Moment hierarchy for the mixed-field Ising antiferromagnet on the martini lattice, J = (1, 1), g = 3, h = 0.8

Spins 1/2 with Pauli matrices X, Y, Z sit on the infinite martini lattice (a honeycomb lattice with every other site replaced by a triangle). Its 2D cell has four sites (A1 to A3, B), and B(0,−1) is B shifted by (0,−1) cells. Each cell's six bonds form two symmetry classes:
class 1, J₁ = 1: A1–A2, A1–A3, A2–A3 (making triangles)
class 2, J₂ = 1: A1–B(0,−1), A2–B(−1,0), A3–B (making three-arm stars)
H = Σ J ZᵢZⱼ − h Σ Xᵢ − g Σ Zᵢ counts each bond once, with g = 3 and h = 0.8. Bound the ground-state energy per site, e.

Bounds and proved ranges are rounded outwards (lower ends down, upper ends up). Gaps and percentages come from the printed numbers.

Let z₁, z₂ be the means of ⟨ZZ⟩ over each class, x(A), x(B) those of ⟨X⟩ over each letter's sites and m(A), m(B) those of ⟨Z⟩ over each letter's sites. Then e = 0.75 z₁ + 0.75 z₂ − 0.6 x(A) − 0.2 x(B) − 2.25 m(A) − 0.75 m(B). A site's X term anticommutes with its half of its bonds plus its Z term, of norm 4.5 at an A site and 4.5 at a B site. Their squares add, so e ≥ −(3/4)√(0.8² + 4.5²) − (1/4)√(0.8² + 4.5²) ≥ −4.5706.

Any state bounds e from above. These repeat a unit along the given cell vectors, perhaps with commuting or disjoint gates on top, so that interval arithmetic can evaluate them on the infinite lattice.
optimized unit | repeated by | e ≤
four unentangled spins | (1,0) (0,1) | −1.9375
four spins with 6 commuting gates exp(−iθSᶻSᶻ), one a bond, in local axes | (1,0) (0,1) | −1.9905
one 16-site cluster | (2,−2) (1,1) | −1.9905
one 12-site cluster joined by three 4-site gates | (1,1) (1,−2) | −2.0038

The matrix ⟨P†Q⟩ over any list of operators is positive semidefinite in every state. A ground state averaged over symmetries keeps its energy, so entries can be equated under translations and 6 point operations, and many vanish or coincide by spin symmetries and time reversal. Optimizing over the remaining entries, or moments, is a semidefinite program, whose dual certificate is verified in interval arithmetic. Lists are centred on A1 and B, with 1 included, and reach is the sum of an operator's sites' distances from the centre, in bonds. For example, with A1, A2, B(0,−1), A3 as sites 0 to 3, the matrix's real part includes
P \ Q | Z₀ | Z₁ | Z₂ | Z₃ | iY₀
Z₀ | 1 | z₁ | z₂ | z₁ | x(A)
Z₁ | z₁ | 1 | ⟨Z₁Z₂⟩ | z₁ | 0
Z₂ | z₂ | ⟨Z₁Z₂⟩ | 1 | ⟨Z₁Z₂⟩ | 0
Z₃ | z₁ | z₁ | ⟨Z₁Z₂⟩ | 1 | 0
iY₀ | x(A) | 0 | 0 | 0 | 1

rung | operators added (how many at each centre) | moments | e ≥ | relative gap to −2.0038 | seconds
1 | X, Y, Z to reach 1 (12+12); H's own bond strings to reach 1 (3+3) | 29 | −2.0219 | 0.90% | <0.1
2 | X, Y, Z to reach 2 (24+30); H's own bond strings to reach 6 (18+18) | 156 | −2.0139 | 0.50% | <0.1
3 | other Pauli strings on bonds to reach 2 (32+24) | 366 | −2.0053 | 0.075% | 0.1
4 | products of spins two steps apart to reach 3 (72+81) | 965 | −2.0045 | 0.035% | 0.9
5 | three-spin products to reach 2 (81+81) | 1303 | −2.0044 | 0.030% | 4
6 | X, Y, Z to reach 3 (48+48); H's own bond strings to reach 9 (48+51); other Pauli strings on bonds to reach 4 (64+96) | 4464 | −2.0041 | 0.015% | 34
Three-spin products live on connected triples.

Starting from rung 5's −2.0044, each group of operators is either dropped or extended by one shell, and the extensions' gains were used to choose rung 6:
operators | e ≥ if dropped | next reach (how many) | moments | e ≥ if extended
X, Y, Z | −2.0046 | 3 (48+48) | 2244 | −2.0042
H's own bond strings | −2.0048 | 7 (30+30) | 1813 | −2.0043
other Pauli strings on bonds | −2.0045 | 3 (64+72) | 2223 | −2.0043
products of spins two steps apart | −2.0046 | not run | – | –
three-spin products | −2.0045 | 3 (189+243) | 2935 | −2.0043

Rung 6 raises the −4.5706 found by hand to −2.0041, with a separate certificate that isn't printed. So −2.0041 ≤ e ≤ −2.0038. Diagonalizing 16 sites with periods (2,−2) (1,1) gives an uncertified −2.0041. Minimizing and maximizing a mean under rung 5 and e ≤ −2.0038 bounds it too.
symmetry-averaged mean | rung 6, uncertified | best trial state | proved range
z₁ | 0.303 | 0.306 | 0.258 to 0.345
z₂ | 0.262 | 0.266 | 0.205 to 0.307
x(A) | 0.703 | 0.703 | not run
x(B) | 0.727 | 0.726 | not run
m(A) | 0.630 | 0.631 | not run
m(B) | 0.592 | 0.594 | 0.530 to 0.645
ZZ on A1–A3(0,−1) (2 steps) | 0.427 | not run | 0.396 to 0.466
ZZ on A1–B (2 steps) | 0.400 | not run | 0.368 to 0.432
ZZ on A1–A2(1,0) (3 steps) | 0.388 | not run | 0.334 to 0.425
ZZ on A1–A1(0,1) (3 steps) | 0.387 | not run | not run
ZZ on A1–A1(1,0) (4 steps) | 0.399 | not run | not run

At other values of h, rung 5 and a state with commuting gates, its repeating unit and angles chosen afresh for each row, give these bounds, beside some of the rung's uncertified means:
h | e ≥ | e ≤ | relative gap | x(A) | x(B) | ZZ on A1–A3(0,−1)
0.2 | −1.6121 | −1.5970 | 0.95% | 0.57 | 0.63 | 0.53
0.4 | −1.7347 | −1.7175 | 1.0% | 0.62 | 0.67 | 0.49
0.6 | −1.8660 | −1.8501 | 0.86% | 0.67 | 0.70 | 0.46
1 | −2.1490 | −2.1370 | 0.56% | 0.73 | 0.75 | 0.40
1.2 | −2.2986 | −2.2883 | 0.45% | 0.76 | 0.77 | 0.37
1.6 | −2.6104 | −2.6029 | 0.29% | 0.80 | 0.80 | 0.33